Moment hierarchy for the spin-1/2 anisotropic XY model on the octahedral lattice, η = 0.5

Spins 1/2 with Pauli matrices X, Y, Z sit on the infinite octahedral lattice (corner-sharing octahedra, as the anions of a cubic perovskite). Its 3D cell has three sites (A1 to A3), and A2(−1,0,0) is A2 shifted by (−1,0,0) cells. Each cell's twelve bonds are equivalent, with J = 1: A1–A2, A1–A2(−1,0,0), A1–A2(0,0,1), A1–A2(−1,0,1), A1–A3, A1–A3(−1,0,0), A1–A3(0,1,0), A1–A3(−1,1,0), A2–A3, A2–A3(0,1,0), A2–A3(0,0,−1), A2–A3(0,1,−1).
H = Σ J (XᵢXⱼ + η YᵢYⱼ) counts each bond once, with η = 0.5. Bound the ground-state energy per site, e.

Bounds and proved ranges are rounded outwards (lower ends down, upper ends up), and a tiny safety margin can shift even round values. Gaps and percentages come from the printed numbers.

Let x be the mean of ⟨XX⟩ over the bonds and y that of ⟨YY⟩ over the bonds. Then e = 4x + 2y. Squares give a first bound. Products are symmetrized, so that anticommuting strings cancel, and a string outside H is bounded by ±1.
Call A1 site 0 and A2, A3, A2(−1,0,0), A2(0,0,1), A3(−1,0,0), A3(0,1,0), A2(−1,0,1), A3(−1,1,0) sites 1 to 8, with T₁ = X₀X₁+X₀X₂+X₀X₃+X₀X₄+X₀X₅+X₀X₆+X₀X₇+X₀X₈ and T₂ = Y₀Y₁+Y₀Y₂+Y₀Y₃+Y₀Y₄+Y₀Y₅+Y₀Y₆+Y₀Y₇+Y₀Y₈. For V = 7.53 + T₁ + 0.53 T₂,
  0 ≤ V² = 56.7009 + 15.06 T₁ + 7.9818 T₂ + T₁² + 1.06 T₁T₂ + 0.2809 T₂².
On average T₁ = 8x, T₂ = 8y, T₁² ≤ 48 + 16x, T₁T₂ ≤ 8 and T₂² ≤ 48 + 16y, so 136.48 x + 68.3488 y ≥ −126.6641.
Multiplying by 0.02926 gives e ≥ −3.7062 + R, with the remainder R = 0.0066 x + 0.00012 y (rounded away from zero). Since x ≥ −1 and y ≥ −1, R ≥ −0.00672. So e ≥ −3.7130.

Any state bounds e from above. These repeat a unit along the given cell vectors, perhaps with commuting or disjoint gates on top, so that interval arithmetic can evaluate them on the infinite lattice.
optimized unit | repeated by | e ≤
three unentangled spins | (1,0,0) (0,1,0) (0,0,1) | −1.5555
three spins with 12 commuting gates exp(−iθSᶻSᶻ), one a bond, in local axes | (1,0,0) (0,1,0) (0,0,1) | −1.6049
one 12-site cluster | (1,0,1) (1,0,−1) (0,2,0) | −1.5864
one 12-site cluster joined by three 4-site gates | (1,0,1) (1,0,−1) (0,2,0) | −1.6044

The matrix ⟨P†Q⟩ over any list of operators is positive semidefinite in every state. A ground state averaged over symmetries keeps its energy, so entries can be equated under translations and 48 point operations, and many vanish or coincide by spin symmetries and time reversal. Optimizing over the remaining entries, or moments, is a semidefinite program, whose dual certificate is verified in interval arithmetic. The list is centred on A1, with 1 included, and reach is the sum of an operator's sites' distances from the centre, in bonds. For example, with A1, A2, A3, A2(−1,0,0) as sites 0 to 3, the matrix's real part includes
P \ Q | X₀ | X₁ | X₂ | iZ₀Y₂ | iZ₀Y₃
X₀ | 1 | x | x | y | y
X₁ | x | 1 | x | 0 | 0
X₂ | x | x | 1 | −⟨Z₀Z₂⟩ | 0
iZ₀Y₂ | y | 0 | −⟨Z₀Z₂⟩ | 1 | ⟨Y₂Y₃⟩
iZ₀Y₃ | y | 0 | 0 | ⟨Y₂Y₃⟩ | 1

rung | operators added (how many) | moments | e ≥ | relative gap to −1.6049 | uncertified x, y | seconds
1 | X, Y, Z to reach 1 (27); H's own bond strings to reach 1 (16) | 15 | −2.4071 | 50% | −0.45, −0.31 | <0.1
2 | X, Y, Z to reach 3 (321); H's own bond strings to reach 2 (32) | 179 | −2.0001 | 25% | −0.33, −0.33 | 0.3
3 | other Pauli strings on bonds to reach 2 (112) | 258 | −1.8201 | 13% | −0.32, −0.26 | 0.5
4 | products of spins two steps apart to reach 2 (450) | 1296 | −1.7928 | 12% | −0.32, −0.25 | 3
5 | X, Y, Z to reach 4 (699); H's own bond strings to reach 4 (192); other Pauli strings on bonds to reach 3 (392) | 3927 | −1.7801 | 11% | −0.32, −0.25 | 25

Starting from rung 4's −1.7928, each group of operators is either dropped or extended by one shell, and the extensions' gains were used to choose rung 5:
operators | e ≥ if dropped | next reach (how many) | moments | e ≥ if extended
X, Y, Z | −1.8182 | 4 (699) | 1449 | −1.7840
H's own bond strings | −2.0391 | 3 (112) | 1807 | −1.7922
other Pauli strings on bonds | −1.8467 | 3 (392) | 2601 | −1.7847
products of spins two steps apart | −1.8201 | not run | – | –
Dropping H's own bond strings costs most, 0.2463 or 131% of that rung's gap. Of the extensions that were run, that of X, Y, Z gains most, 0.0088 or 4.7% of that rung's gap.

Rung 5 raises the −3.7130 worked out above to −1.7801, with a separate certificate that isn't printed. So −1.7801 ≤ e ≤ −1.6049, which is 0.0494 to 0.2246 below the unentangled state's −1.5555. Diagonalizing 12 sites with periods (1,1,1) (1,1,−1) (1,−1,1) gives an uncertified −1.6847. Minimizing and maximizing a mean under rung 4 and e ≤ −1.6049 bounds it too.
symmetry-averaged mean | rung 5, uncertified | best trial state | proved range
x | −0.322 | −0.297 | −0.334 to −0.236
y | −0.246 | −0.208 | −0.329 to −0.135
XX on A1–A1(1,0,0) (2 steps) | 0.493 | not run | 0.163 to 0.881
XX on A1–A1(0,1,0) (2 steps) | 0.185 | not run | −0.255 to 0.857
XX on A1–A1(0,1,1) (3 steps) | −0.132 | not run | −0.892 to 0.890
XX on A1–A2(1,0,0) (3 steps) | −0.240 | not run | −0.449 to 0.076
XX on A1–A1(2,0,0) (4 steps) | 0.480 | not run | not run

At other values of η, rung 4 and a state with commuting gates, its repeating unit and angles chosen afresh for each row, give these bounds, beside the rung's uncertified means:
η | e ≥ | e ≤ | relative gap | x | y | XX on A1–A1(1,0,0)
−0.1 | −1.4485 | −1.3582 | 6.6% | −0.33 | 0.32 | 0.49
0.1 | −1.4182 | −1.3528 | 4.8% | −0.33 | −0.22 | 0.53
0.3 | −1.5988 | −1.4548 | 9.9% | −0.33 | −0.23 | 0.52
0.7 | −2.0001 | −1.7829 | 12% | −0.31 | −0.27 | 0.47
0.9 | −2.2212 | −1.9787 | 12% | −0.30 | −0.28 | 0.44
1.3 | −2.6976 | −2.4037 | 12% | −0.27 | −0.31 | 0.37